Raising a lower bound for paired electrons, a few operators at a time: 10 electrons in 8 orbitals of nitrosomethane

Nitrosomethane (CH₃NO, SMILES CN=O). Its heavy atoms lie in the xy plane. Bond lengths in Å: N–O 1.21; C–H4, C–H5 1.09. We keep 10 electrons in 8 delocalized RHF/cc-pVDZ orbitals, named by their main parts, and freeze the other 14. Filled in the mean field: 1 = sp(O), 2 = σ(C–H4) + σ(C–H5), 3 = σ(C–H4) − σ(C–H5) − πz(N–O), 4 = p(O), 5 = σ(C–H4) − σ(C–H5) + πz(N–O). Empty: 6 = πz*(N–O), 7 = σ*(C–H4) + σ*(C–H5), 8 = σ*(C–H4) − σ*(C–H5).

We keep only the states in which every orbital is empty or holds a pair (seniority zero), so that each orbital is a pseudospin. Let b_p remove the pair from orbital p, and n_p = b_p†b_p. Operators on different orbitals commute, b_p b_p = 0 and b_p b_p† = 1 − n_p. Then H = Σ ε_p n_p + Σ_(p<q) [V_pq n_p n_q + K_pq (b_p†b_q + b_q†b_p)], where ε is the energy of a pair, V the repulsion of two pairs and K the exchange integral. It is defined by these rounded values, in millihartree, and any others are zero.
ε1 = −9146, ε2 = −6448, ε3 = −6965, ε4 = −8455, ε5 = −7395, ε6 = −6957, ε7 = −4511, ε8 = −4644
V12 = 708, V13 = 1230, V14 = 2724, V15 = 1671, V16 = 1908, V17 = 701, V18 = 778, V23 = 1480, V24 = 779, V25 = 1255, V26 = 1018, V27 = 2013, V28 = 1943, V34 = 1332, V35 = 1236, V36 = 1400, V37 = 1487, V38 = 1509, V45 = 1760, V46 = 2006, V47 = 774, V48 = 866, V56 = 1515, V57 = 1261, V58 = 1290, V67 = 991, V68 = 1083, V78 = 1807
K12 = 1, K13 = 19, K14 = 124, K15 = 48, K16 = 60, K18 = 1, K23 = 79, K24 = 5, K25 = 62, K26 = 7, K27 = 113, K28 = 49, K34 = 8, K35 = 148, K36 = 79, K37 = 35, K38 = 68, K45 = 17, K46 = 16, K47 = 2, K48 = 1, K56 = 114, K57 = 29, K58 = 48, K67 = 7, K68 = 21, K78 = 96

E₀ is the lowest energy of this H for 5 pairs. Leaving out states can only raise the energy, so a lower bound for this H is not one for the whole active space. ⟨H⟩ is linear in the moments, the expectation values of normal-ordered products. As H is real, we can take the state to be real, so that a product and its adjoint have the same moment. Minimizing ⟨H⟩ over all values of the moments that meet a chosen set of necessary conditions is a semidefinite program, and gives a lower bound (the moment or sum-of-squares hierarchy, or bootstrap).

The conditions that we impose are:
- Products of occupations have the moments of some probability distribution over determinants with 5 pairs. Any other moment has the box bounds ±0.5.
- The square O†O has ⟨O†O⟩ ≥ 0 for every real combination O of the operators in a chosen basis, so that their moment matrix ⟨A†B⟩ is positive semidefinite. The basis can hold products of b, b† and n on up to two orbitals. The matrix has a block for each change in the number of pairs: b (with nb), b† (with nb†), b†b (with 1, n and nn), bb and b†b†. A moment enters the program when it first appears in H or in a condition, so a larger basis can bring new unknowns. So we test a candidate on the known part of its matrix, leaving out the operators whose products with it are new moments.

This H is small enough to diagonalize, so we do that first. To make a trial state, we take the main kets of the exact lowest state, and optimize and round their amplitudes. This trial state, which we don't normalize, gives an upper bound. Its kets list the orbitals that hold a pair.
ψ = 500|1 2 3 4 5⟩ − 60|1 2 3 4 6⟩ − 28|1 3 4 5 7⟩ − 25|1 2 4 5 6⟩ − 16|1 2 4 5 8⟩ − 14|2 3 4 5 6⟩ − 10|1 2 3 4 8⟩ − 10|1 3 4 5 8⟩ − 7|1 2 4 5 7⟩ − 6|1 2 3 5 6⟩ − 5|1 2 3 4 7⟩ + 3|1 3 4 6 7⟩ + 3|1 2 4 6 8⟩ + |1 3 4 5 6⟩ + |1 2 4 6 7⟩ + |1 4 5 6 7⟩ + |1 3 4 6 8⟩ + |1 4 5 7 8⟩
Its energy is U ≈ −24264.809, and its correlation energy, counted from its first ket, is 31. The orbitals hold 2.00, 1.99, 1.99, 2.00, 1.97, 0.04, 0.01 and 0.00 electrons. By the gap we mean U minus the lower bound, and by a gain or loss a rise or fall of the lower bound. We also use E₀ to judge our progress and decide when to stop.

We start with these operators in the basis:
Block b†: b1†, b2†, b3†, b4†, b5†, b6†, b7†, b8†
The bound is then −24372.5.

At each step we look for single operators or small groups that would rule out the current minimizer, and shortlist them, mainly by cheap estimates that use ψ. We try each candidate by solving again, and keep the one that raises the bound most per operator. Those that we show or work through are picked afterwards: the winner, and a sample that favours large gains and violations. Choices are made before rounding, and ties or very near ties are broken arbitrarily. Gains, losses and computed bounds follow from the rounded gaps, so a very small gain or loss shows as zero. Moments, matrix entries, weights and other diagnostics are each rounded from unrounded values, so they can disagree in the last digits, or show as zero when small. Numbers are computed in floating point unless they are called proved. Proved bounds are rounded outwards, and the windows between them come from the printed numbers, as do percentages. By the minimizer we mean the optimal moments, taken near their analytic centre if they aren't unique.

The dual solution is a certificate: it writes ⟨H⟩ as the bound plus nonnegative terms, such as weighted squares. A term's slack is its value in ψ, so the slacks add up to the gap and show where the bound, or ψ, falls short. In a tight certificate, an operator's square can therefore have a large weight only if the operator nearly annihilates ψ. A certificate's split into squares isn't unique, so squares that we quote in different places can come from different splits.

Step 1. The gap is 107.7. We try 24 candidates, and show 9.
Terms with most slack, taking at most one from each block: 177(0.5 + ⟨b7†b8⟩) has 89.
(a) The minimizer has ⟨b7†b8⟩ = −0.5 (0.00 in ψ; coefficient 192 in ⟨H⟩, counting every term with this moment), ⟨n7⟩ = 0.00, ⟨n8⟩ = 0 and ⟨n7n8⟩ = 0. For O = n7b8† + n8b7†,
⟨O†O⟩ = [⟨n7⟩ − ⟨n7n8⟩] + [⟨n8⟩ − ⟨n7n8⟩] + 2⟨b7†b8⟩ = 0.00 + 0.00 − 1.00 = −1.00, against 0.01 in ψ.
Adding n7b8† and n8b7† would bring in 12 new moments, and constrain ⟨b7†b8⟩, whose box-bound term has slack 89. They gain 90.2, and separately they gain 74.1 and 75.2.
(b) For O = n8b7† + 0.4 b8†,
⟨O†O⟩ = [⟨n8⟩ − ⟨n7n8⟩] + 0.16[1 − ⟨n8⟩] + 0.8⟨b7†b8⟩ = 0.00 + 0.16 − 0.40 = −0.24, against 0.16 in ψ.
Adding n8b7† would bring in 6 new moments, and constrain ⟨b7†b8⟩, whose box-bound term has slack 89. It gains 75.2.
Gains from other candidates: the constant, b8†b7 and n8 → 90.2; n7 and b7†b8 → 90.2; b6, b7 and b8 → 103.9; b7 and b8 → 90.2; n6b7† → 1.5; n6b8† → 8.7; n7b8† → 74.1.
We keep n8b7†.

Step 2. The gap is 32.5. We try 26 candidates, and show 9.
(a) The minimizer has ⟨b6†b7⟩ = −0.5 (0.00 in ψ; coefficient 14 in ⟨H⟩), ⟨n6⟩ = 0.01, ⟨n7⟩ = 0 and ⟨n6n7⟩ = 0. For O = n6b7† + n7b6†,
⟨O†O⟩ = [⟨n6⟩ − ⟨n6n7⟩] + [⟨n7⟩ − ⟨n6n7⟩] + 2⟨b6†b7⟩ = 0.01 + 0.00 − 1.00 = −0.99, against 0.02 in ψ.
Adding n6b7† and n7b6† would bring in 12 new moments. They gain 4.2, and separately they gain 1.3 and 4.2.
(b) The minimizer has ⟨b7†b8⟩ = −0.11 (0.00 in ψ; coefficient 192 in ⟨H⟩), ⟨n8⟩ = 0.01 and ⟨n7n8⟩ = 0. For O = n7b8† + 0.9 n8b7†,
⟨O†O⟩ = [⟨n7⟩ − ⟨n7n8⟩] + 0.81[⟨n8⟩ − ⟨n7n8⟩] + 1.8⟨b7†b8⟩ = 0.000 + 0.008 − 0.198 = −0.190, against 0.008 in ψ.
Adding n7b8† would bring in 6 new moments. It gains 15.0.
Gains from other candidates: the constant, b8†b6 and n8 → 10.3; n6 and b6†b8 → 10.3; b8†b6 and n8 → 10.3; b6, b7 and b8 → 28.7; b6 and b8 → 10.2; n7b6† → 4.2; n6b8† and n8b6† → 10.4.
We keep n7b8†. The new certificate has n7b8† in the square of n8b7† + 0.55 n7b8†, with weight 163, and its cross terms with n7b8† supply 181 of the coefficient 192 of ⟨b7†b8⟩ in ⟨H⟩.

Step 3. The gap is 17.53. We try 23 candidates, and show 9.
Terms with most slack: 24(0.5 + ⟨b6†b8⟩) has 11.9.
(a) The minimizer has ⟨b6†b7⟩ = −0.5 (0.00 in ψ; coefficient 14 in ⟨H⟩), ⟨n6⟩ = 0.01, ⟨n7⟩ = 0.00 and ⟨n6n7⟩ = 0.00. For O = n6b7† + n7b6†,
⟨O†O⟩ = [⟨n6⟩ − ⟨n6n7⟩] + [⟨n7⟩ − ⟨n6n7⟩] + 2⟨b6†b7⟩ = 0.01 + 0.00 − 1.00 = −0.99, against 0.02 in ψ.
Adding n6b7† and n7b6† would bring in 11 new moments, and constrain ⟨b6†b7⟩, whose box-bound term has slack 2.0. They gain 1.97, and separately they gain 1.60 and 1.86.
(b) The minimizer has ⟨b6†b8⟩ = −0.5 (0.00 in ψ; coefficient 42 in ⟨H⟩), ⟨n8⟩ = 0.00 and ⟨n6n8⟩ = 0.00. For O = n8b6† + 0.4 b8†,
⟨O†O⟩ = [⟨n8⟩ − ⟨n6n8⟩] + 0.16[1 − ⟨n8⟩] + 0.8⟨b6†b8⟩ = 0.00 + 0.16 − 0.40 = −0.24, against 0.16 in ψ.
Adding n8b6† would bring in 5 new moments, and constrain ⟨b6†b8⟩, whose box-bound term has slack 11.9. It gains 10.74.
Gains from other candidates: n6 and b6†b8 → 11.72; b7†b6 and b7†b8 → 10.53; b8†b6 and n8 → 11.72; b6 and b8 → 11.71; n6b7† → 1.60; n7b6† → 1.86; n6b8† → 9.09.
We keep n8b6†.

Step 4. The gap is 6.79. We try 20 candidates, and show 7.
Terms with most slack: the square of b5† + 0.98 b3† + 0.51 b2† + 0.49 n8b6† + … with weight 334 has 2.4; 4.0(0.5 + ⟨b6†b7⟩) has 2.0.
(a) The minimizer has ⟨b6†b7⟩ = −0.5 (0.00 in ψ; coefficient 14 in ⟨H⟩), ⟨n6⟩ = 0.02 and ⟨n7⟩ = 0.00. For O = b6 + b7,
⟨O†O⟩ = ⟨n6⟩ + ⟨n7⟩ + 2⟨b6†b7⟩ = 0.02 + 0.00 − 1.00 = −0.98, against 0.02 in ψ.
Adding b6 and b7 gains 1.96.
(b) The minimizer has ⟨n6n8⟩ = 0, ⟨n7n8⟩ = 0 and ⟨n8b6†b7⟩ = 0.00. For O = b8†b6 + b8†b7,
⟨O†O⟩ = [⟨n6⟩ − ⟨n6n8⟩] + [⟨n7⟩ − ⟨n7n8⟩] + 2[⟨b6†b7⟩ − ⟨n8b6†b7⟩] = 0.02 + 0.00 − 1.00 = −0.98, against 0.02 in ψ.
Adding b8†b6 and b8†b7 gains 1.96.
(c) The minimizer has ⟨n6n7⟩ = 0.00. For O = n6 + b6†b7,
⟨O†O⟩ = ⟨n6⟩ + [⟨n7⟩ − ⟨n6n7⟩] + 2⟨b6†b7⟩ = 0.02 + 0.00 − 1.00 = −0.98, against 0.02 in ψ.
Adding n6 and b6†b7 gains 1.98.
Gains from other candidates: n6b7† → 1.43; n6b7† and n7b6† → 1.98; n7b6† → 1.89; n6b8† → 0.98.
We keep n7b6†.

If a square averages to −v at the minimizer, forcing it up to zero should raise the bound by about kv²/2, where k is its stiffness. A new operator often gains more than that, since it allows other squares too. One extra solve gives the stiffness of every square: 1/k = gᵀ(∇²Φ)⁻¹g, where g is the gradient of that average with respect to the independent moments, and Φ = −μ Σ log det is the interior-point solver's barrier, summed over the blocks and scalar inequalities, at the central path's point with μ = gap/200. These estimates can be a poor guide, so we leave them out at steps where box bounds account for much of the gap, and out of a step's table, or its set of worked examples, if that has an estimate far above the gap.

Step 5. The gap is 4.90. We try 19 candidates, and show 8.
Terms with most slack: the square of b5† + 0.98 b3† + 0.57 n8b6† + 0.53 b2† + … with weight 298 has 2.7.
(a) The minimizer has ⟨b6†b8⟩ = −0.06 (0.00 in ψ; coefficient 42 in ⟨H⟩). For A = b7†b8, B = b7†b6 and C = b7†b5,
⟨A†A⟩ = ⟨n8⟩ − ⟨n7n8⟩ = 0.00
⟨A†B⟩ = ⟨b6†b8⟩ − ⟨n7b6†b8⟩ = −0.055, ⟨B†B⟩ = ⟨n6⟩ − ⟨n6n7⟩ = 0.02
⟨A†C⟩ = ⟨b5†b8⟩ − ⟨n7b5†b8⟩ = −0.04, ⟨B†C⟩ = ⟨b5†b6⟩ − ⟨n7b5†b6⟩ = −0.12, ⟨C†C⟩ = ⟨n5⟩ − ⟨n5n7⟩ = 0.98
So O = A + 0.9B + 0.1C has ⟨O†O⟩ = −0.10, against 0.008 in ψ.
Adding b7†b5, b7†b6 and b7†b8 would give the enlarged matrix the lowest eigenvalue −0.054, whose eigenvector's square has stiffness 1600, which suggests a gain of 2.3. They gain 1.20.
(b) The minimizer has ⟨b6†b7⟩ = −0.037 (0.00 in ψ; coefficient 14 in ⟨H⟩), ⟨n6⟩ = 0.022, ⟨n7⟩ = 0.001 and ⟨n6n7⟩ = 0. For O = n7b6† + 0.8 n6b7†,
⟨O†O⟩ = [⟨n7⟩ − ⟨n6n7⟩] + 0.64[⟨n6⟩ − ⟨n6n7⟩] + 1.6⟨b6†b7⟩ = 0.001 + 0.014 − 0.059 = −0.044, against 0.017 in ψ.
Adding n6b7† would bring in 6 new moments, and give eigenvalue −0.027 and stiffness 330, so we expect 0.12. It gains 0.09.
(c) The minimizer has ⟨b6†b8⟩ = −0.055 (0.00 in ψ; coefficient 42 in ⟨H⟩), ⟨n8⟩ = 0.00 and ⟨n6n8⟩ = 0. For O = n8b6† + 0.8 n6b8†,
⟨O†O⟩ = [⟨n8⟩ − ⟨n6n8⟩] + 0.64[⟨n6⟩ − ⟨n6n8⟩] + 1.6⟨b6†b8⟩ = 0.000 + 0.014 − 0.088 = −0.074, against 0.019 in ψ.
Adding n6b8† would bring in 6 new moments, and give eigenvalue −0.046 and stiffness 1300, so we expect 1.4. It gains 0.94.
Gains from other candidates: b7†b6 and b7†b8 → 0.92; b5, b6 and b8 → 1.21; n6b2† → 0.08; n8b2† → 0.45; n8b5† → 0.29.
We keep n6b8†. The new certificate has n6b8† in the square of n8b6† + 0.24 n6b8† − 0.11 n7b6† + …, with weight 50, and its cross terms with n6b8† supply 24 of the coefficient 42 of ⟨b6†b8⟩ in ⟨H⟩.

Step 6. The gap is 3.96. We try 18 candidates, and show 11.
(a) The minimizer has ⟨b6†b7⟩ = −0.053 (0.00 in ψ; coefficient 14 in ⟨H⟩), ⟨n6⟩ = 0.02, ⟨n7⟩ = 0.003 and ⟨n6n7⟩ = 0. For O = n7b6† + 0.8 n6b7†,
⟨O†O⟩ = [⟨n7⟩ − ⟨n6n7⟩] + 0.64[⟨n6⟩ − ⟨n6n7⟩] + 1.6⟨b6†b7⟩ = 0.003 + 0.013 − 0.085 = −0.069, against 0.017 in ψ.
Adding n6b7† would bring in 5 new moments, and give eigenvalue −0.042 and stiffness 250, so we expect 0.22. It gains 0.12.
(b) The minimizer has ⟨n6⟩ = 0.0230 (0.018 in ψ), ⟨b3†b8⟩ = −0.049 (−0.032 in ψ; coefficient 136 in ⟨H⟩), ⟨n3⟩ = 0.9947, ⟨n8⟩ = 0.00, ⟨n3n6⟩ = 0.0177 and ⟨n6b3†b8⟩ = −0.001. For O = b3† − 0.8 n6b3† + 0.05 b8†,
⟨O†O⟩ = [1 − ⟨n3⟩] + 0.64[⟨n6⟩ − ⟨n3n6⟩] + 0.0025[1 − ⟨n8⟩] − 1.6[⟨n6⟩ − ⟨n3n6⟩] + 0.1⟨b3†b8⟩ − 0.08⟨n6b3†b8⟩ = 0.0053 + 0.0034 + 0.0025 − 0.0085 − 0.0049 + 0.0001 = −0.0021, against 0.00064 in ψ.
Adding n6b3† would bring in 7 new moments, and give eigenvalue −0.0015 and stiffness 620000, so we expect 0.70. It gains 0.91.
(c) The minimizer has ⟨n6⟩ = 0.023 (0.018 in ψ) and ⟨b5†b8⟩ = −0.045 (−0.020 in ψ; coefficient 96 in ⟨H⟩). For A = b5†, B = n6b5† and C = b8†,
⟨A†A⟩ = 1 − ⟨n5⟩ = 0.0167
⟨A†B⟩ = ⟨n6⟩ − ⟨n5n6⟩ = 0.0167, ⟨B†B⟩ = ⟨n6⟩ − ⟨n5n6⟩ = 0.0167
⟨A†C⟩ = ⟨b5†b8⟩ = −0.045, ⟨B†C⟩ = ⟨n6b5†b8⟩ = 0.000, ⟨C†C⟩ = 1 − ⟨n8⟩ = 1.00
So O = A − 0.9B + 0.04C has ⟨O†O⟩ = −0.0018, against 0.00066 in ψ.
Adding n6b5† would bring in 7 new moments, and give eigenvalue −0.0012 and stiffness 560000, so we expect 0.40. It gains 0.87.
Gains from other candidates: the constant and b3†b8 → 0.26; n6 and b6†b7 → 0.11; b7†b2, n7 and b7†b8 → 0.49; b2, b7 and b8 → 0.49; n7b2† → 0.04; n7b3† → 0.00; n8b3† → 0.26; b3†b6† and b6†b8† → 0.91.
We keep n6b3†. The new certificate has n6b3† in the square of n6b3† − 0.97 b3† − 0.04 n8b6† − 0.03 b8† + …, with weight 587.

Step 7. The gap is 3.05. We try 18 candidates, and show 10.
Terms with most slack: the square of b5† + 0.44 b2† + 0.37 b3† + 0.15 b6† + … with weight 658 has 1.3; 889⟨n1n2n3n4n8⟩ has 0.35.
(a) The minimizer has ⟨n6⟩ = 0.0209 (0.0175 in ψ) and ⟨b5†b8⟩ = −0.047 (−0.020 in ψ; coefficient 96 in ⟨H⟩). For A = b5†, B = n6b5† and C = b8†,
⟨A†A⟩ = 1 − ⟨n5⟩ = 0.0170
⟨A†B⟩ = ⟨n6⟩ − ⟨n5n6⟩ = 0.0170, ⟨B†B⟩ = ⟨n6⟩ − ⟨n5n6⟩ = 0.0170
⟨A†C⟩ = ⟨b5†b8⟩ = −0.047, ⟨B†C⟩ = ⟨n6b5†b8⟩ = 0.000, ⟨C†C⟩ = 1 − ⟨n8⟩ = 1.00
So O = A − 0.9B + 0.05C has ⟨O†O⟩ = −0.0020, against 0.0012 in ψ.
Adding n6b5† would bring in 6 new moments, and give eigenvalue −0.0014 and stiffness 500000, so we expect 0.49. It gains 0.98.
(b) The minimizer has ⟨b6†b7⟩ = −0.059 (0.00 in ψ; coefficient 14 in ⟨H⟩), ⟨n6⟩ = 0.02, ⟨n7⟩ = 0.00 and ⟨n6n7⟩ = 0.000. For O = n7b6† + 0.9 n6b7†,
⟨O†O⟩ = [⟨n7⟩ − ⟨n6n7⟩] + 0.81[⟨n6⟩ − ⟨n6n7⟩] + 1.8⟨b6†b7⟩ = 0.000 + 0.016 − 0.106 = −0.090, against 0.021 in ψ.
Adding n6b7† would bring in 4 new moments, and give eigenvalue −0.057 and stiffness 270, so we expect 0.44. It gains 0.32.
Gains from other candidates: b6†b5, n6 and b6†b8 → 0.27; n6 and b6†b7 → 0.11; b8†b5, b8†b6 and n8 → 0.27; b2, b7 and b8 → 0.45; n6b2† → 0.05; n7b3† → 0.00; n8b5† → 0.22; b3†b6† and b5†b6† → 0.98.
We keep n6b5†.

Step 8. The gap is 2.069. We try 18 candidates, and show 7.
(a) The minimizer has ⟨b6†b7⟩ = −0.060 (0.00 in ψ; coefficient 14 in ⟨H⟩), ⟨n6⟩ = 0.02, ⟨n7⟩ = 0.00 and ⟨n6n7⟩ = 0.000. For O = n7b6† + 0.9 n6b7†,
⟨O†O⟩ = [⟨n7⟩ − ⟨n6n7⟩] + 0.81[⟨n6⟩ − ⟨n6n7⟩] + 1.8⟨b6†b7⟩ = 0.000 + 0.016 − 0.108 = −0.092, against 0.021 in ψ.
Adding n6b7† would bring in the new moments ⟨n6b1†b7⟩, ⟨n6b2†b7⟩ and ⟨n6b4†b7⟩, and give eigenvalue −0.068 and stiffness 310, so we expect 0.72. It gains 0.656.
(b) For O = b6†b7 + 0.9 n6,
⟨O†O⟩ = [⟨n7⟩ − ⟨n6n7⟩] + 0.81⟨n6⟩ + 1.8⟨b6†b7⟩ = 0.000 + 0.016 − 0.108 = −0.092, against 0.021 in ψ.
Adding n6 and b6†b7 would give eigenvalue −0.050 and stiffness 240, so we expect 0.30. They gain 0.121.
(c) The minimizer has ⟨b7†b8⟩ = −0.0027 (0.002 in ψ; coefficient 192 in ⟨H⟩), ⟨n2⟩ = 1.00, ⟨n7⟩ = 0.0041, ⟨n8⟩ = 0.0018, ⟨b2†b7⟩ = −0.059 and ⟨b2†b8⟩ = −0.024. For O = b7 + 0.9 b8 + 0.1 b2,
⟨O†O⟩ = ⟨n7⟩ + 0.81⟨n8⟩ + 0.01⟨n2⟩ + 1.8⟨b7†b8⟩ + 0.2⟨b2†b7⟩ + 0.18⟨b2†b8⟩ = 0.0041 + 0.0015 + 0.0100 − 0.0049 − 0.0118 − 0.0043 = −0.0054, against 0.0033 in ψ.
Adding b2, b7 and b8 would give eigenvalue −0.0032 and stiffness 180000, so we expect 0.92. They gain 0.459.
Gains from other candidates: b7†b6 and n7 → 0.098; b8†b5, b8†b6 and n8 → 0.144; b5, b6 and b8 → 0.144; b6 and b7 → 0.095.
We keep n6b7†. The new certificate has n6b7† in the square of n6b3† + 0.83 n6b5† − 0.5 b3† + 0.06 n6b7† + …, with weight 1063.

Step 9. The gap is 1.413. We try 18 candidates, and show 7.
Terms with most slack: the square of n8b7† + 0.84 n7b8† + 0.55 b2† − 0.43 n6b5† + … with weight 106 has 0.89.
The off-diagonal moments that lower the minimizer's energy most, relative to ψ, are ⟨b7†b8⟩ = −0.003 (0.002 in ψ; coefficient 192 in ⟨H⟩), ⟨b2†b7⟩ = −0.059 (−0.056 in ψ; coefficient 226 in ⟨H⟩) and ⟨b5†b6⟩ = −0.1197 (−0.1179 in ψ; coefficient 228 in ⟨H⟩).
add | lowest eigenvector of the enlarged matrix | eigenvalue −v | eigenvector's square in ψ | k | kv²/2 | gain
b6†b2, b6†b7 | b6†b7 + 0.06 b6†b2 | −0.0032 | 0.00030 | 25000 | 0.13 | 0.041
b6†b5, n6, b6†b8 | 0.7 b6†b8 + 0.7 n6 + 0.1 b6†b5 | −0.0061 | 0.0038 | 32000 | 0.60 | 0.128
b7†b5, b7†b6, b7†b8 | 0.7 b7†b6 + 0.7 b7†b8 + 0.1 b7†b5 | −0.0074 | 0.0040 | 20000 | 0.55 | 0.142
b2, b7, b8 | 0.7 b7 + 0.7 b8 + 0.06 b2 | −0.0032 | 0.0015 | 160000 | 0.82 | 0.392
n6b2† | 0.8 b2† − 0.5 n6b2† + 0.05 b7† − 0.03 n6b7† + … | −0.0023 | 0.00003 | 60000 | 0.16 | 0.050
n7b3† | 0.6 n6b3† − 0.6 n7b3† + 0.5 b3† + 0.06 b6† + … | −0.0025 | 0.00003 | 14000 | 0.044 | 0.011
b2†b6†, b6†b7† | b2†b6† + 0.06 b6†b7† | −0.0032 | 0.00040 | 23000 | 0.12 | 0.041
We keep b2, b7 and b8. To see why b7 and b2 go together, note that b7|1 3 4 5 7⟩ = b2|1 2 3 4 5⟩. These kets have amplitudes −28 and 500 in ψ, so they cancel in b7 + 0.056 b2. Its square averages to 0.00030 in ψ, against 0.0034 for b7 alone. The new certificate has b2 in the square of b7 + 0.66 b8 + 0.07 b2, with weight 138.

Step 10. The gap is 1.021. We try 29 candidates, and show 11.
(a) The minimizer has ⟨b7†b8⟩ = 0.00021 (0.0018 in ψ; coefficient 192 in ⟨H⟩), ⟨n2⟩ = 1.00, ⟨n3⟩ = 1.00, ⟨n7⟩ = 0.0039, ⟨n8⟩ = 0.0020, ⟨b2†b3⟩ = 0.00, ⟨b2†b7⟩ = −0.0570, ⟨b2†b8⟩ = −0.0216, ⟨b3†b7⟩ = −0.016 and ⟨b3†b8⟩ = −0.036. For O = b7 + b8 + 0.1 b2 + 0.05 b3,
⟨O†O⟩ = ⟨n7⟩ + ⟨n8⟩ + 0.01⟨n2⟩ + 0.0025⟨n3⟩ + 2⟨b7†b8⟩ + 0.2⟨b2†b7⟩ + 0.1⟨b3†b7⟩ + 0.2⟨b2†b8⟩ + 0.1⟨b3†b8⟩ + 0.01⟨b2†b3⟩ = 0.0184 (diagonal) − 0.0205 (cross terms) = −0.0021, against 0.0015 in ψ.
Adding b3 would give eigenvalue −0.0013 and stiffness 470000, so we expect 0.40. It gains 0.221.
(b) The minimizer has ⟨b6†b8⟩ = −0.0036 (0.004 in ψ; coefficient 42 in ⟨H⟩), ⟨n5⟩ = 0.98, ⟨n6⟩ = 0.018, ⟨b5†b6⟩ = −0.119 and ⟨b5†b8⟩ = −0.023. For O = b8 + 0.8 b6 + 0.1 b5,
⟨O†O⟩ = ⟨n8⟩ + 0.64⟨n6⟩ + 0.01⟨n5⟩ + 1.6⟨b6†b8⟩ + 0.2⟨b5†b8⟩ + 0.16⟨b5†b6⟩ = 0.0020 + 0.0115 + 0.0098 − 0.0058 − 0.0046 − 0.0190 = −0.0061, against 0.0063 in ψ.
Adding b5 and b6 would give eigenvalue −0.0053 and stiffness 11000, so we expect 0.15. They gain 0.238, and separately they gain 0.104 and 0.017.
Gains from other candidates: b7†b3, b7†b6 and b7†b8 → 0.174; b3, b5 and b6 → 0.659; n6b7 → 0.018; n7b8 → 0.115; n8b7 → 0.137; n3b2† → 0.001; n6b2† → 0.021; n8b2† → 0.087; b2†b8† and b7†b8† → 0.086.
We keep b3. Note that b8|1 2 4 5 8⟩ = b3|1 2 3 4 5⟩. These kets have amplitudes −16 and 500 in ψ, so they cancel in b8 + 0.032 b3. Its square averages to 0.00079 in ψ, against 0.0018 for b8 alone. The new certificate has b3 in the square of b7 + 0.78 b8 + 0.07 b2 + 0.04 b3, with weight 152, and its cross terms with b3 supply 12 of the coefficient 70 of ⟨b3†b7⟩ in ⟨H⟩.

Step 11. The gap is 0.800. We try 29 candidates, and show 10.
Terms with most slack: the square of n8b6† + 0.97 n6b5† + 0.79 n6b3† − 0.72 n7b6† + … with weight 51 has 0.36; the square of b7 + 0.78 b8 + 0.07 b2 + 0.04 b3 with weight 152 has 0.10.
(a) The minimizer has ⟨n2n6⟩ = 0.0157 (0.0175 in ψ) and ⟨n6⟩ = 0.0181 (0.0175 in ψ). For A = b2†, B = n6b2† and C = b7†,
⟨A†A⟩ = 1 − ⟨n2⟩ = 0.0037
⟨A†B⟩ = ⟨n6⟩ − ⟨n2n6⟩ = 0.0024, ⟨B†B⟩ = ⟨n6⟩ − ⟨n2n6⟩ = 0.0024
⟨A†C⟩ = ⟨b2†b7⟩ = −0.057, ⟨B†C⟩ = ⟨n6b2†b7⟩ = −0.001, ⟨C†C⟩ = 1 − ⟨n7⟩ = 1.00
So O = A − 0.7B + 0.06C has ⟨O†O⟩ = −0.0016, against 0.00045 in ψ.
Adding n6b2† would bring in 4 new moments, and give eigenvalue −0.0014 and stiffness 150000, so we expect 0.15. It gains 0.055.
(b) The minimizer has ⟨b6†b8⟩ = −0.0051 (0.004 in ψ; coefficient 42 in ⟨H⟩), ⟨n5⟩ = 0.98, ⟨n6⟩ = 0.018, ⟨n8⟩ = 0.002, ⟨b5†b6⟩ = −0.119 and ⟨b5†b8⟩ = −0.024. For O = b8 + 0.9 b6 + 0.1 b5,
⟨O†O⟩ = ⟨n8⟩ + 0.81⟨n6⟩ + 0.01⟨n5⟩ + 1.8⟨b6†b8⟩ + 0.2⟨b5†b8⟩ + 0.18⟨b5†b6⟩ = 0.0020 + 0.0146 + 0.0098 − 0.0092 − 0.0048 − 0.0214 = −0.0090, against 0.0077 in ψ.
Adding b5 and b6 would give eigenvalue −0.010 and stiffness 17000, so we expect 0.85, except that a gain can't exceed the gap. They gain 0.438, and separately they gain 0.157 and 0.116.
Gains from other candidates: b6†b2 and b6†b7 → 0.043; b5 → 0.157; n6b7 → 0.054; n6b8 → 0.024; n2b3† → 0.000; n3b2† → 0.002; n7b3† → 0.030; b2†b6† and b6†b7† → 0.043.
We keep b5 and b6. The new certificate has b5 in the square of b8 + 0.68 b7 + 0.06 b2 + 0.04 b5 + …, with weight 246, and its cross terms with b5 supply 17 of the coefficient 96 of ⟨b5†b8⟩ in ⟨H⟩.

Step 12. The gap is 0.362. We try 30 candidates, and show 11.
(a) The minimizer has ⟨n2n6⟩ = 0.0149 (0.0175 in ψ), ⟨n2⟩ = 0.9963, ⟨n6⟩ = 0.0179, ⟨n7⟩ = 0.00, ⟨b2†b7⟩ = −0.058 and ⟨n6b2†b7⟩ = −0.001. For O = b2† − 0.6 n6b2† + 0.06 b7†,
⟨O†O⟩ = [1 − ⟨n2⟩] + 0.36[⟨n6⟩ − ⟨n2n6⟩] + 0.0036[1 − ⟨n7⟩] − 1.2[⟨n6⟩ − ⟨n2n6⟩] + 0.12⟨b2†b7⟩ − 0.072⟨n6b2†b7⟩ = 0.0037 + 0.0011 + 0.0036 − 0.0036 − 0.0070 + 0.0001 = −0.0021, against 0.00044 in ψ.
Adding n6b2† would bring in 4 new moments, and give eigenvalue −0.0018 and stiffness 310000, so we expect 0.50, except that a gain can't exceed the gap. It gains 0.092.
(b) The minimizer has ⟨n6b7†b8⟩ = 0.0014 (0.0000 in ψ; coefficient 0 in ⟨H⟩), ⟨n7⟩ = 0.0036, ⟨n6n8⟩ = 0.0002 and ⟨n6b2†b8⟩ = 0.000. For O = n6b8 − 0.9 b7 − 0.05 b2,
⟨O†O⟩ = ⟨n6n8⟩ + 0.81⟨n7⟩ + 0.0025⟨n2⟩ − 1.8⟨n6b7†b8⟩ − 0.1⟨n6b2†b8⟩ + 0.09⟨b2†b7⟩ = 0.0002 + 0.0029 + 0.0025 − 0.0025 + 0.0000 − 0.0052 = −0.0021, against 0.00026 in ψ.
Adding n6b8 would give eigenvalue −0.0013 and stiffness 43000, so we expect 0.036. It gains 0.028.
(c) The minimizer has ⟨n6n7⟩ = 0.0030 (0.0000 in ψ). For A = b6†b7 and B = b6†b2,
⟨A†A⟩ = ⟨n7⟩ − ⟨n6n7⟩ = 0.0007
⟨A†B⟩ = ⟨b2†b7⟩ − ⟨n6b2†b7⟩ = −0.057, ⟨B†B⟩ = ⟨n2⟩ − ⟨n2n6⟩ = 0.98
So O = A + 0.06B has ⟨O†O⟩ = −0.0026, against 0.00031 in ψ.
Adding b6†b2 and b6†b7 would give eigenvalue −0.0026 and stiffness 130000, so we expect 0.44, except that a gain can't exceed the gap. They gain 0.080.
Gains from other candidates: n6b7 → 0.090; n7b8 → 0.089; n8b7 → 0.086; n5b3† → 0.032; n7b3† → 0.006; n7b5† → 0.007; n8b5† → 0.012; b2†b6† and b6†b7† → 0.080.
We keep n6b2†.

Step 13. The gap is 0.270. We try 30 candidates, and show 10.
add | eigenvector | −v | in ψ | k | kv²/2 | gain
b8†b2, b8†b7 | b8†b7 + 0.06 b8†b2 | −0.00052 | 0.00030 | 480000 | 0.065 | 0.052
b8†b2, b8†b7, n8 | b8†b7 − 0.3 n8 + 0.05 b8†b2 | −0.00072 | 0.000040 | 840000 | 0.22 | 0.102
n7b6 | 0.7 b8 − 0.7 n7b6 + … | −0.0014 | 0.00004 | 1500 | 0.001 | 0.000
n8b7 | 0.7 b7 − 0.6 n8b7 + 0.3 b6 + 0.05 b5 + … | −0.00065 | 0.00011 | 25000 | 0.005 | 0.103
n7b8 | 0.7 n7b8 − 0.6 b8 − 0.5 b6 − 0.07 b5 + … | −0.0010 | 0.00025 | 3900 | 0.002 | 0.103
n7b2† | 0.8 b2† − 0.5 n7b2† + 0.04 n6b2† + … | −0.00019 | 0.000004 | 2300000 | 0.042 | 0.019
n8b2† | 0.8 b2† − 0.5 n8b2† + 0.05 b7† + … | −0.00032 | 0.000006 | 840000 | 0.043 | 0.053
n8b5† | 0.8 b5† − 0.5 n8b5† + 0.1 b6† − 0.06 n8b6† + … | −0.000076 | 0.000018 | 1900000 | 0.005 | 0.011
b6b7, b7b8 | 0.8 b6b7 − 0.6 b7b8 | −0.0011 | 0.00002 | 1500 | 0.001 | 0.000
b2†b8†, b7†b8† | b2†b8† + 0.06 b7†b8† | −0.00052 | 0.000009 | 320000 | 0.043 | 0.052
We keep n8b7.

Step 14. The gap is 0.167. We try 30 candidates, and show 8.
Terms with most slack: the square of n6b5† + 0.99 b2† + 0.55 n6b3† + 0.46 b1† + … with weight 414 has 0.065; 92⟨n1n2n4n5n7⟩ has 0.018.
add | eigenvector | −v | in ψ | k | kv²/2 | gain
n2, b2†b8 | b2†b8 + 0.02 n2 | −0.00032 | 0.000005 | 820000 | 0.042 | 0.021
n2b8 | 0.7 b8 − 0.7 n2b8 + … | −0.00017 | 0.000008 | 2800000 | 0.040 | 0.021
n6b7 | 0.7 b8 − 0.7 n6b7 + … | −0.0027 | 0.00003 | 2500 | 0.009 | 0.003
n7b6 | 0.7 b8 + 0.7 n7b6 + 0.03 b7 + 0.03 b3 + … | −0.00036 | 0.000017 | 2600 | <0.001 | 0.001
n8b2† | 0.8 n8b2† + 0.5 b2† + 0.03 b7† + 0.03 b8† + … | −0.00052 | 0.000019 | 310000 | 0.042 | 0.022
n5b3† | 0.7 n6b3† + 0.5 n5b3† − 0.5 b5† − 0.2 b3† + … | −0.000067 | 0.000022 | 5400000 | 0.012 | 0.034
n8b5† | 0.8 b5† − 0.5 n8b5† + 0.1 b6† + 0.09 n6b5† + … | −0.000089 | 0.000024 | 1700000 | 0.007 | 0.013
b2†b7†, b7†b8† | b2†b7† + 0.02 b7†b8† | −0.00033 | 0.000005 | 780000 | 0.042 | 0.022
We keep n5b3†.

Step 15. The gap is 0.133. We try 30 candidates, and show 6.
Slack in each block or other part of the certificate, leaving out any that rounds to zero: determinants 0.032, b 0.020, b† 0.081.
add | eigenvector | −v | in ψ | k | kv²/2 | gain
n2, b2†b8 | b2†b8 + 0.02 n2 | −0.00031 | 0.000005 | 1400000 | 0.067 | 0.023
n2b8 | 0.7 b8 − 0.7 n2b8 + … | −0.00016 | 0.000008 | 4900000 | 0.063 | 0.023
n6b7 | 0.7 b8 − 0.7 n6b7 + … | −0.0027 | 0.00003 | 600 | 0.002 | 0.000
n6b8 | 0.7 b7 − 0.7 n6b8 + 0.04 b2 − 0.03 b6 + … | −0.0027 | 0.00002 | 610 | 0.002 | 0.001
n7b2† | 0.8 b2† − 0.5 n7b2† + 0.06 n6b2† + … | −0.00021 | 0.000007 | 3700000 | 0.082 | 0.026
n8b2† | 0.8 n8b2† + 0.5 b2† + 0.03 b7† + 0.03 b8† + … | −0.00050 | 0.000021 | 550000 | 0.069 | 0.024
We keep n7b2†.

With 18 operators added, the bound is −24264.916 and the gap is 0.107. We stop here, because little is left to gain in this way.

Gains from completing one block: b†b → 0.062; b → 0.061; b† → 0.058; bb → 0.018; b†b† → 0.015.
Putting every allowed operator into the basis would leave a gap of 0.045.

A cheaper search takes the candidate with the highest score per operator at each step, without trying the others. Let −v be the lowest eigenvalue that the candidate's block would have at the minimizer, and s the average in ψ of that eigenvector's square. From the same start, each score picks up to 14 operators, and stops sooner if it finds no candidate that fits. These are its picks, and the gap after each:
By the violation v: n7b8† and n8b7† → 17.53; n6b7† and n7b6† → 15.56; n6b8† and n8b6† → 3.84; n8b3† → 3.59; n8b5† → 3.36; n6b2† → 3.24; b6†b5, n6 and b6†b8 → 2.974; b6†b7 → 2.869; b6†b2 → 2.227.
By the relative violation v/(v + s): n8b7† → 32.5; n7b8† → 17.53; n7b2† → 17.51; n8b3† → 17.49; n8b4† → 17.49; n3b2† → 17.47; n3b1† → 17.43; n8b1† → 17.42; n3b5† → 17.41; n3b4† → 17.40; n3b6† → 17.31; n8b2† → 17.31; n3b7† → 17.30; n7b4† → 17.29.
By their product v²/(v + s): b6, b7 and b8 → 3.83; b5 → 3.19; b2 → 2.618; b3 → 1.819; n5b3† → 1.008; n5b3 → 0.702; n6b3† → 0.603; n3b1† → 0.501; n3b4† → 0.452; n3b7† → 0.451; n3b7 → 0.330; n5b2† → 0.307.
The search above left 0.362 after 14 operators.

The sum-of-squares certificate for the conditions that we chose, rounded to rational numbers and verified in exact arithmetic, proves E₀ ≥ −24264.916. These are some of its main squares:
weight | operator | slack
2221 | n7b2† − 0.52 b2† + 0.03 b7† + … | 0.010
1813 | b1† + 0.07 b4† + 0.03 b6† + 0.03 b5† + … | 0.010
1511 | n6b5† − 0.57 b5† + 0.22 n6b2† + 0.18 b3† + … | 0.008
1442 | b3† − 0.66 n6b3† − 0.31 n5b3† + 0.27 b5† + … | 0.004
860 | n6b2† − 0.53 b2† + 0.42 n6b3† + 0.13 b5† + … | 0.010
854 | b7 − 0.21 n8b7 + 0.11 b8 + 0.06 b2 + … | 0.012
Note that n7b2†|1 3 4 5 7⟩ = b7†|1 2 3 4 5⟩. These kets have amplitudes −28 and 500 in ψ, so they cancel in n7b2† + 0.056 b7†. Its square averages to 0.000007 in ψ, against 0.0031 for n7b2† alone.
Note that b1†|2 3 4 5 6⟩ = b6†|1 2 3 4 5⟩. These kets have amplitudes −14 and 500 in ψ, so they cancel in b1† + 0.028 b6†. Its square averages to 0.0000040 in ψ, against 0.00077 for b1† alone.

With the trial state, we have proved −24264.916 ≤ E₀ ≤ −24264.808, a window of 0.108, or 0.35% of ψ's correlation energy. Our earlier diagonalization gave E₀ ≈ −24264.854, so the lower bound is off by 0.062 and the upper by 0.046.